A ground-state mean from energy bounds: the XY model on a graph of five sites and five bonds

Each site has a spin ½ with Pauli matrices X, Y, Z, and a string is a product of these. Enclose ⟨O⟩ in any ground state, for
  (a) H = −3X₁X₂ − 3X₂X₃ − 3X₂X₄ − 3X₂X₅ − 3X₄X₅ + Y₁Y₂ + Y₂Y₃ + Y₂Y₄ + Y₂Y₅ + Y₄Y₅
    O = X₁X₂ + X₂X₃ + X₂X₄ + X₂X₅ + X₄X₅
  (b) H = −4X₁X₂ − 4X₂X₃ − 4X₂X₄ − 4X₂X₅ − 4X₄X₅ − Y₁Y₂ − Y₂Y₃ − Y₂Y₄ − Y₂Y₅ − Y₄Y₅
    O = Y₂Y₅
  (c) H = −4X₁X₂ − 4X₂X₃ − 3X₂X₄ − 3X₂X₅ − 4X₄X₅ − 2Y₁Y₂ − 2Y₂Y₃ − Y₂Y₄ − Y₂Y₅ − 2Y₄Y₅
    O = Y₁Y₂ + Y₂Y₃ + Y₂Y₄ + Y₂Y₅ + Y₄Y₅

Bounds are rounded outwards (lower ones down, upper ones up). Percentages come from the rounded numbers as printed.

(a) For an upper bound, take these blocks side by side (unnormalized, with Z = 1 on ↑):
  7|↑↑⟩ + 6|↑↓⟩ + 6|↓↑⟩ + 7|↓↓⟩ on sites 1 and 2, with ⟨X₂⟩ = 84/85, ⟨Y₂⟩ = 0, ⟨X₁X₂⟩ = 1, ⟨Y₁Y₂⟩ = −13/85
  |↑⟩ + |↓⟩ on site 3, with ⟨X₃⟩ = 1, ⟨Y₃⟩ = 0
  6|↑↑⟩ + 5|↑↓⟩ + 5|↓↑⟩ + 6|↓↓⟩ on sites 4 and 5, with ⟨X₄⟩ = ⟨X₅⟩ = 60/61, ⟨Y₄⟩ = ⟨Y₅⟩ = 0, ⟨X₄X₅⟩ = 1, ⟨Y₄Y₅⟩ = −11/61
A term's mean is the product of its parts' means in the blocks. This gives ⟨H⟩ = −3 − 3·(84/85) − 3·(84/85)·(60/61) − 3·(84/85)·(60/61) − 3 − 13/85 − 11/61 ≤ −15.1301.

If K = H + λO has ⟨K⟩ ≥ L in every state, then in a ground state λ⟨O⟩ is at least L minus the trial energy.

For λ = 3/2, K = −(3/2)X₁X₂ − (3/2)X₂X₃ − (3/2)X₂X₄ − (3/2)X₂X₅ − (3/2)X₄X₅ + Y₁Y₂ + Y₂Y₃ + Y₂Y₄ + Y₂Y₅ + Y₄Y₅. On any set of mutually anticommuting strings P, Σ⟨P⟩² ≤ 1, because the operator Σ⟨P⟩P has the mean Σ⟨P⟩² and squares to that same number. These inequalities can be added with weights. The weighted sets
  1 × {X₂X₃, Y₁Y₂}
  1 × {X₂X₄, Y₂Y₃}
  1 × {X₁X₂, Y₂Y₄}
  1 × {X₄X₅, Y₂Y₅}
  1 × {X₂X₅, Y₄Y₅}
add up to ⟨X₁X₂⟩² + ⟨X₂X₃⟩² + ⟨X₂X₄⟩² + ⟨X₂X₅⟩² + ⟨X₄X₅⟩² + ⟨Y₁Y₂⟩² + ⟨Y₂Y₃⟩² + ⟨Y₂Y₄⟩² + ⟨Y₂Y₅⟩² + ⟨Y₄Y₅⟩² ≤ 5. By Cauchy–Schwarz, with each squared coupling divided by its coefficient in that sum,
  ⟨K⟩² ≤ 5·((9/4)/1 + (9/4)/1 + (9/4)/1 + (9/4)/1 + (9/4)/1 + 1 + 1 + 1 + 1 + 1) = 325/4,
so ⟨O⟩ ≥ (−√(325/4) + 15.1301)/(3/2) ≥ 4.077.

From above we keep the trivial ⟨O⟩ ≤ 5.

Hence 4.077 ≤ ⟨O⟩ ≤ 5.000, which is 9.2% of [−5, 5]. Numerically (uncertified) ⟨O⟩ ≈ 4.914.

(b) For an upper bound, take these blocks side by side:
  |↑⟩ + |↓⟩ on site 1, with ⟨X₁⟩ = 1, ⟨Y₁⟩ = 0
  5|↑↑↑⟩ + 6|↑↑↓⟩ + 6|↑↓↑⟩ + 6|↑↓↓⟩ + 6|↓↑↑⟩ + 6|↓↑↓⟩ + 6|↓↓↑⟩ + 5|↓↓↓⟩ on sites 2, 4 and 5, with ⟨X₂⟩ = ⟨X₂X₄⟩ = ⟨X₂X₅⟩ = ⟨X₄X₅⟩ = 132/133, ⟨Y₂⟩ = 0, ⟨Y₂Y₄⟩ = ⟨Y₂Y₅⟩ = ⟨Y₄Y₅⟩ = 12/133
  |↑⟩ + |↓⟩ on site 3, with ⟨X₃⟩ = 1, ⟨Y₃⟩ = 0
This gives ⟨H⟩ = −4·(132/133) − 4·(132/133) − 4·(132/133) − 4·(132/133) − 4·(132/133) − 12/133 − 12/133 − 12/133 = −2676/133 ≤ −20.1203.

For λ = 2, K = −4X₁X₂ − 4X₂X₃ − 4X₂X₄ − 4X₂X₅ − 4X₄X₅ − Y₁Y₂ − Y₂Y₃ − Y₂Y₄ + Y₂Y₅ − Y₄Y₅. The weighted sets
  1 × {X₂X₃, Y₁Y₂}
  1 × {X₂X₄, Y₂Y₃}
  1 × {X₁X₂, Y₂Y₄}
  1 × {X₄X₅, Y₂Y₅}
  1 × {X₂X₅, Y₄Y₅}
add up to ⟨X₁X₂⟩² + ⟨X₂X₃⟩² + ⟨X₂X₄⟩² + ⟨X₂X₅⟩² + ⟨X₄X₅⟩² + ⟨Y₁Y₂⟩² + ⟨Y₂Y₃⟩² + ⟨Y₂Y₄⟩² + ⟨Y₂Y₅⟩² + ⟨Y₄Y₅⟩² ≤ 5. By Cauchy–Schwarz,
  ⟨K⟩² ≤ 5·(16 + 16 + 16 + 16 + 16 + 1 + 1 + 1 + 1 + 1) = 425,
so ⟨O⟩ ≥ (−√425 + 20.1203)/2 ≥ −0.248.

For λ = −4, K = −4X₁X₂ − 4X₂X₃ − 4X₂X₄ − 4X₂X₅ − 4X₄X₅ − Y₁Y₂ − Y₂Y₃ − Y₂Y₄ − 5Y₂Y₅ − Y₄Y₅. The weighted sets
  1 × {X₂X₃, Y₁Y₂}
  1 × {X₁X₂, Y₂Y₃}
  1 × {X₂X₅, Y₂Y₄}
  1 × {X₁X₂, Y₂Y₅}
  1 × {X₂X₃, Y₂Y₅}
  2 × {X₂X₄, Y₂Y₅}
  2 × {X₄X₅, Y₂Y₅}
  1 × {X₂X₅, Y₄Y₅}
add up to 2⟨X₁X₂⟩² + 2⟨X₂X₃⟩² + 2⟨X₂X₄⟩² + 2⟨X₂X₅⟩² + 2⟨X₄X₅⟩² + ⟨Y₁Y₂⟩² + ⟨Y₂Y₃⟩² + ⟨Y₂Y₄⟩² + 6⟨Y₂Y₅⟩² + ⟨Y₄Y₅⟩² ≤ 10. By Cauchy–Schwarz,
  ⟨K⟩² ≤ 10·(16/2 + 16/2 + 16/2 + 16/2 + 16/2 + 1 + 1 + 1 + 25/6 + 1) = 1445/3,
so ⟨O⟩ ≤ (√(1445/3) − 20.1203)/4 ≤ 0.457.

Hence −0.248 ≤ ⟨O⟩ ≤ 0.457, which is 35% of [−1, 1]. Numerically ⟨O⟩ ≈ 0.074.

(c) For an upper bound, take these blocks side by side:
  4|↑↑↑⟩ + 5|↑↑↓⟩ + 6|↑↓↑⟩ + 5|↑↓↓⟩ + 5|↓↑↑⟩ + 6|↓↑↓⟩ + 5|↓↓↑⟩ + 4|↓↓↓⟩ on sites 1, 2 and 3, with ⟨X₂⟩ = 49/51, ⟨Y₂⟩ = 0, ⟨X₁X₂⟩ = ⟨X₂X₃⟩ = 50/51, ⟨Y₁Y₂⟩ = ⟨Y₂Y₃⟩ = 10/51
  2|↑↑⟩ + 3|↑↓⟩ + 3|↓↑⟩ + 2|↓↓⟩ on sites 4 and 5, with ⟨X₄⟩ = ⟨X₅⟩ = 12/13, ⟨Y₄⟩ = ⟨Y₅⟩ = 0, ⟨X₄X₅⟩ = 1, ⟨Y₄Y₅⟩ = 5/13
This gives ⟨H⟩ = −4·(50/51) − 4·(50/51) − 3·(49/51)·(12/13) − 3·(49/51)·(12/13) − 4 − 2·(10/51) − 2·(10/51) − 2·(5/13) = −730/39 ≤ −18.7179.

For λ = 1, K = −4X₁X₂ − 4X₂X₃ − 3X₂X₄ − 3X₂X₅ − 4X₄X₅ − Y₁Y₂ − Y₂Y₃ − Y₄Y₅. The weighted sets
  5 × {X₂X₃, Y₁Y₂}
  5 × {X₁X₂, Y₂Y₃}
  1 × {X₂X₄, Y₁Y₂}
  1 × {X₂X₄, Y₂Y₃}
  5 × {X₄X₅}
  2 × {X₂X₄, Y₄Y₅}
  4 × {X₂X₅, Y₄Y₅}
add up to 5⟨X₁X₂⟩² + 5⟨X₂X₃⟩² + 4⟨X₂X₄⟩² + 4⟨X₂X₅⟩² + 5⟨X₄X₅⟩² + 6⟨Y₁Y₂⟩² + 6⟨Y₂Y₃⟩² + 6⟨Y₄Y₅⟩² ≤ 23. By Cauchy–Schwarz,
  ⟨K⟩² ≤ 23·(16/5 + 16/5 + 9/4 + 9/4 + 16/5 + 1/6 + 1/6 + 1/6) = 1679/5,
so ⟨O⟩ ≥ (−√(1679/5) + 18.7179) ≥ 0.393.

For λ = −3/2, K = −4X₁X₂ − 4X₂X₃ − 3X₂X₄ − 3X₂X₅ − 4X₄X₅ − (7/2)Y₁Y₂ − (7/2)Y₂Y₃ − (5/2)Y₂Y₄ − (5/2)Y₂Y₅ − (7/2)Y₄Y₅. The weighted sets
  4 × {X₂X₃, Y₁Y₂}
  2 × {X₁X₂, Y₂Y₃}
  2 × {X₂X₄, Y₂Y₃}
  2 × {X₁X₂, Y₂Y₄}
  1 × {X₄X₅, Y₂Y₄}
  3 × {X₄X₅, Y₂Y₅}
  1 × {X₂X₄, Y₄Y₅}
  3 × {X₂X₅, Y₄Y₅}
add up to 4⟨X₁X₂⟩² + 4⟨X₂X₃⟩² + 3⟨X₂X₄⟩² + 3⟨X₂X₅⟩² + 4⟨X₄X₅⟩² + 4⟨Y₁Y₂⟩² + 4⟨Y₂Y₃⟩² + 3⟨Y₂Y₄⟩² + 3⟨Y₂Y₅⟩² + 4⟨Y₄Y₅⟩² ≤ 18. By Cauchy–Schwarz,
  ⟨K⟩² ≤ 18·(16/4 + 16/4 + 9/3 + 9/3 + 16/4 + (49/4)/4 + (49/4)/4 + (25/4)/3 + (25/4)/3 + (49/4)/4) = 4515/8,
so ⟨O⟩ ≤ (√(4515/8) − 18.7179)/(3/2) ≤ 3.360.

Hence 0.393 ≤ ⟨O⟩ ≤ 3.360, which is 30% of [−5, 5]. Numerically ⟨O⟩ ≈ 1.050.